The order of levels in a quadratic-plus-sextic potential in three dimensions

(a) A particle in three dimensions has H = −∇² + V with V = r⁶ + r²/2 (ħ²/2m = 1). Let E(n, ℓ) be the level with n radial nodes and angular momentum ℓ ≥ 0. Place E(1, 0) among the nodeless levels E(0, ℓ).
(b) As in (a), with V = r⁶ + r².

Bounds are rounded outwards (lower ones down, upper ones up). Percentages come from the rounded numbers as printed.

(a) Sector ℓ = 0. Here ∇²ψ = ψ″ + 2ψ′/r, with weight r². The harmonic potential V₀ = 25r²/4 has levels eₙ = (5/2)(4n + 3). Since
  V − V₀ + 16/3 = r⁶ − 23r²/4 + 16/3 = r²(r² − 3/2)² + 3(r² − 4/3)² ≥ 0
min–max gives E(1, 0) ≥ 35/2 − 16/3 = 73/6.

Take φ = e^(−3r²/2) and the orthogonal χ = (r² − 1/2)φ. Matrix elements are taken as (g, Hh) = ∫(g′h′ + Vgh). Averaging over the normalized φ², ⟨rⁿ⁺²⟩/⟨rⁿ⟩ = (n + 3)/6, so ⟨r²⟩ = 1/2, ⟨r⁴⟩ = 5/12, ⟨r⁶⟩ = 35/72, ⟨r⁸⟩ = 35/48 and ⟨r¹⁰⟩ = 385/288. Then
  (φ, Hφ) = ⟨r⁶ + 19r²/2⟩ = 35/72 + 19/4 = 377/72
  (φ, Hχ) = ⟨r⁸ − r⁶/2 + 19r⁴/2 − 43r²/4⟩ = 35/48 − 35/144 + 95/24 − 43/8 = −67/72
  (χ, Hχ) = ⟨r¹⁰ − r⁸ + 39r⁶/4 − 43r⁴/2 + 99r²/8⟩ = 385/288 − 35/48 + 455/96 − 215/24 + 99/16 = 371/144
  ‖χ‖² = ⟨r⁴ − r² + 1/4⟩ = 5/12 − 1/2 + 1/4 = 1/6
The Ritz values solve (E − 377/72)(E − 371/24) = 4489/864, so E(0, 0) ≤ 745/72 − √((46/9)² + 4489/864) < 4.76 and E(1, 0) ≤ 745/72 + √((46/9)² + 4489/864) < 15.95.

Sector ℓ = 1, where ψ = rf(r) times a harmonic and the weight is r⁴. The state f = e^(−ar²/2) has ⟨rⁿ⁺²⟩/⟨rⁿ⟩ = (n + 5)/(2a), and kinetic energy 5a/2. So ⟨H⟩ = 5a/2 + 315/(8a³) + 5/(4a), which has a minimum near a = 2.67, and a = 3 gives E(0, 1) ≤ 15/2 + 35/24 + 5/12 = 75/8 < 9.38.

Sector ℓ = 3, where ψ = r³f(r) times a harmonic and the weight is r⁸. Here H ≥ inf U with U = V + div W − W² and div W = W′ + 8W/r. For W = 3r,
  div W = 27 and W² = 9r²
  U = r⁶ − 17r²/2 + 27
  U − 52/3 = r⁶ − 17r²/2 + 29/3 = r²(r² − 3/2)² + 3(r² − 43/24)² + 7/192 ≥ 0
so E(0, 3) ≥ 52/3 > 17.33.

So E(0, 1) < E(1, 0) < E(0, 3), with 12.16 ≤ E(1, 0) ≤ 15.95, a width of 35% of its numerical height above E(0, 0). These bounds don't place E(0, 2). Numerically (uncertified), E(1, 0) ≈ 15.464, E(0, 0) ≈ 4.692, E(0, 1) ≈ 8.966, E(0, 2) ≈ 13.975 and E(0, 3) ≈ 19.626.

(b) Sector ℓ = 0. Here ∇²ψ = ψ″ + 2ψ′/r, with weight r². Let ξ = P exp(−∫W dr) have one node. States that vanish at ξ's node form a subspace of codimension one, on which Barta's argument works on each side, so E(1, 0) ≥ inf U with U = Hξ/ξ = V + div W − W² + (2WP′ − ∇²P)/P and div W = W′ + 2W/r. W is chosen to cancel the pole, and primes mean d/dr. Take P = r² − 5/8 and W = 3r³/5 + 79r/40 + 1/(32r). Then
  2WP′ − ∇²P = 12r⁴/5 + 79r²/10 − 47/8 = (12r²/5 + 47/5)(r² − 5/8)
  V + div W − W² = 16r⁶/25 − 237r⁴/100 + 99r²/1600 + 3713/640 + 31/(1024r²)
  U = 16r⁶/25 − 237r⁴/100 + 3939r²/1600 + 9729/640 + 31/(1024r²)
  r²(U − 47/3) = 16r⁸/25 − 237r⁶/100 + 3939r⁴/1600 − 893r²/1920 + 31/1024 = (16/25)(r⁴ − 237r²/128 + 1/5)² + 1507r⁴/128000 + 427r²/48000 + 2991/640000 ≥ 0
so E(1, 0) ≥ 47/3 > 15.66.

Take φ = e^(−3r²/2) and the orthogonal χ = (r² − 1/2)φ. Averaging over the normalized φ², ⟨rⁿ⁺²⟩/⟨rⁿ⟩ = (n + 3)/6, so ⟨r²⟩ = 1/2, ⟨r⁴⟩ = 5/12, ⟨r⁶⟩ = 35/72, ⟨r⁸⟩ = 35/48 and ⟨r¹⁰⟩ = 385/288. Then
  (φ, Hφ) = ⟨r⁶ + 10r²⟩ = 35/72 + 5 = 395/72
  (φ, Hχ) = ⟨r⁸ − r⁶/2 + 10r⁴ − 11r²⟩ = 35/48 − 35/144 + 25/6 − 11/2 = −61/72
  (χ, Hχ) = ⟨r¹⁰ − r⁸ + 41r⁶/4 − 22r⁴ + 25r²/2⟩ = 385/288 − 35/48 + 1435/288 − 55/6 + 25/4 = 385/144
  ‖χ‖² = ⟨r⁴ − r² + 1/4⟩ = 5/12 − 1/2 + 1/4 = 1/6
The Ritz values solve (E − 395/72)(E − 385/24) = 3721/864, so E(0, 0) ≤ 775/72 − √((95/18)² + 3721/864) < 5.10 and E(1, 0) ≤ 775/72 + √((95/18)² + 3721/864) < 16.44.

Sector ℓ = 2, where ψ = r²f(r) times a harmonic and the weight is r⁶. The state f = e^(−ar²/2) has ⟨rⁿ⁺²⟩/⟨rⁿ⟩ = (n + 7)/(2a), and kinetic energy 7a/2. So ⟨H⟩ = 7a/2 + 693/(8a³) + 7/(2a), which has a minimum near a = 3.02, and a = 3 gives E(0, 2) ≤ 21/2 + 77/24 + 7/6 = 119/8 < 14.88.

Sector ℓ = 3, where ψ = r³f(r) times a harmonic and the weight is r⁸. Here H ≥ inf U with U = V + div W − W² and div W = W′ + 8W/r. For W = 3r,
  div W = 27 and W² = 9r²
  U = r⁶ − 8r² + 27
  U − 18 = r⁶ − 8r² + 9 = r²(r² − 2)² + 4(r² − 3/2)² ≥ 0
so E(0, 3) ≥ 18.

So E(0, 2) < E(1, 0) < E(0, 3), with 15.66 ≤ E(1, 0) ≤ 16.44, a width of 7.1% of its numerical height above E(0, 0). Numerically (uncertified), E(1, 0) ≈ 15.989, E(0, 0) ≈ 5.033, E(0, 2) ≈ 14.584 and E(0, 3) ≈ 20.339.